The one-dimensional soft-Coulomb model of [H–He–H–H]⁺

Four electrons on a continuous line repel by w(r) = 1/√(r² + 1), in atomic units. Fixed nuclei of charges 1, 2, 1 and 1 at x = −2.5, −0.5, 1 and 2.5 attract each with v(x) = −1/√((x + 2.5)² + 1) − 2/√((x + 0.5)² + 1) − 1/√((x − 1)² + 1) − 1/√((x − 2.5)² + 1). E is the lowest singlet, and E′ the second singlet. Nuclear repulsion is not included.

Bounds, including those on v and orbital energies, are rounded outwards (lower ones down, upper ones up). Gaps come from the printed numbers.

Cutting the line at ±14 with Neumann conditions can only lower E, and v ≥ −0.362 outside. With one, two, three or four electrons out there, their repulsion dropped and the rest bounded as below, the energy is at least −6.561 − 0.362 = −6.923, −5.162 − 2 × 0.362 = −5.886, −2.926 − 3 × 0.362 = −4.012 or −4 × 0.362 = −1.448. So a lower bound for |x| < 14 holds on the whole line, up to −6.923.

At the nuclei, v(−2.5) = −1 − 2/√5 − 1/√13.25 − 1/√26 = −2.365, v(−0.5) = −1/√5 − 2 − 1/√3.25 − 1/√10 = −3.318, v(1) = −1/√13.25 − 2/√3.25 − 1 − 1/√3.25 = −2.939 and v(2.5) = −1/√26 − 2/√10 − 1/√3.25 − 1 = −2.383. Inside the cuts, orbitals 1 to 5 have energies of at least −2.926, −2.346, −1.903, −1.479, −1.099. Dropping w gives E ≥ −2 × 2.926 − 2 × 2.346 = −10.544.

A preliminary trial state gives E ≤ −7.46. Bazley's inequality w ≥ P[P(w + c)⁻¹P]⁻¹P − c holds for any projection P and shift c > 0. If P keeps the orbital products with energy under the cutoff −7.46 + 6c, all others stay at or above −7.46, and a finite matrix gives the bound. Projected singly, the pairs in the orbitals (1,1,2,2), even or odd under exchange, would trade means for harmonic means:
pair | number | ⟨w⟩ | 1/⟨1/(w + 0.02)⟩ − 0.02
(1,1) even | 1 | 0.729 | 0.656
(1,2) odd | 3 | 0.572 − 0.112 ≈ 0.460 | 0.411
(1,2) even | 1 | 0.572 + 0.112 ≈ 0.684 | 0.598
(2,2) even | 1 | 0.559 | 0.430
First order is about −10.544 + 0.729 + 3 × 0.460 + 0.684 + 0.559 ≈ −7.192. The cutoff −7.34 keeps 101 singlets and gives −7.487. The best trial state's main configurations in the first eight orbitals have these uncertified weights.
orbitals | energy | in that matrix's lowest state | in the best trial state
(1,1,2,2) | −2 × 2.926 − 2 × 2.346 = −10.544 | 0.7034 | 0.6959
(1,1,2,4) | −2 × 2.926 − 2.346 − 1.479 = −9.677 | 0.1755 | 0.1783
(1,2,2,3) | −2.926 − 2 × 2.346 − 1.903 = −9.521 | 0.0688 | 0.0710
(1,1,3,3) | −2 × 2.926 − 2 × 1.903 = −9.658 | 0.0368 | 0.0374
(1,1,4,4) | −2 × 2.926 − 2 × 1.479 = −8.810 | 0.0039 | 0.0040
(1,1,3,5) | −2 × 2.926 − 1.903 − 1.099 = −8.854 | 0.0027 | 0.0027
(1,2,3,4) | −2.926 − 2.346 − 1.903 − 1.479 = −8.654 | 0.0024 | 0.0027
all others | – | 0.0065 | 0.0080

Rayleigh–Ritz with walls at ±14 gives upper bounds, and gaps are relative to w's effect, 3.07.
c | cutoff | Neumann states | lower | upper | gap | time
0.02 | −7.34 | 101 | −7.487 | −7.469 | 0.59% | 70 ms
0.15 | −6.56 | 248 | −7.4780 | −7.4704 | 0.25% | 0.13 s
0.3 | −5.66 | 598 | −7.4746 | −7.4710 | 0.12% | 0.29 s
So −7.4746 ≤ E ≤ −7.4710. Removing electrons in turn (the least spin is lowest, by Lieb–Mattis) leaves [H–He–H–H]²⁺ in [−6.5599, −6.5587], costing 0.9111 to 0.9159, then [H–He–H–H]³⁺ in [−5.16125, −5.16123], costing 1.39745 to 1.39867, then [H–He–H–H]⁴⁺ in [−2.92531, −2.92530], costing 2.23592 to 2.23595.

The same method encloses the other state.
state | bound without w (inside the cuts) | main orbitals and weight | lower | upper | minus E
second singlet | −10.101 | (1,1,2,3), 59% | −7.1017 | −7.0981 | [0.3693, 0.3765]

Moving the four nuclei gives:
spacings | nuclear repulsion | that plus E | E′ − E
1, 0.5, 0.5 | 3w(0.5) + 4w(1) + w(1.5) + w(2) = 6.5136 | [−2.5777, −2.5712] | [0.5049, 0.5175]
1.5, 1, 1 | 4.7713 | [−3.5000, −3.4952] | [0.4661, 0.4754]
2, 1.5, 1.5 | 3.66182 | [−3.8128, −3.8091] | [0.3693, 0.3765]
2.5, 2, 2 | 2.9385 | [−3.8730, −3.8683] | [0.2518, 0.2620]
3.5, 3, 3 | 2.0837 | [−3.7941, −3.7889] | [0.1098, 0.1235]
So along this path the total has a local minimum between (2, 1.5, 1.5) and (3.5, 3, 3).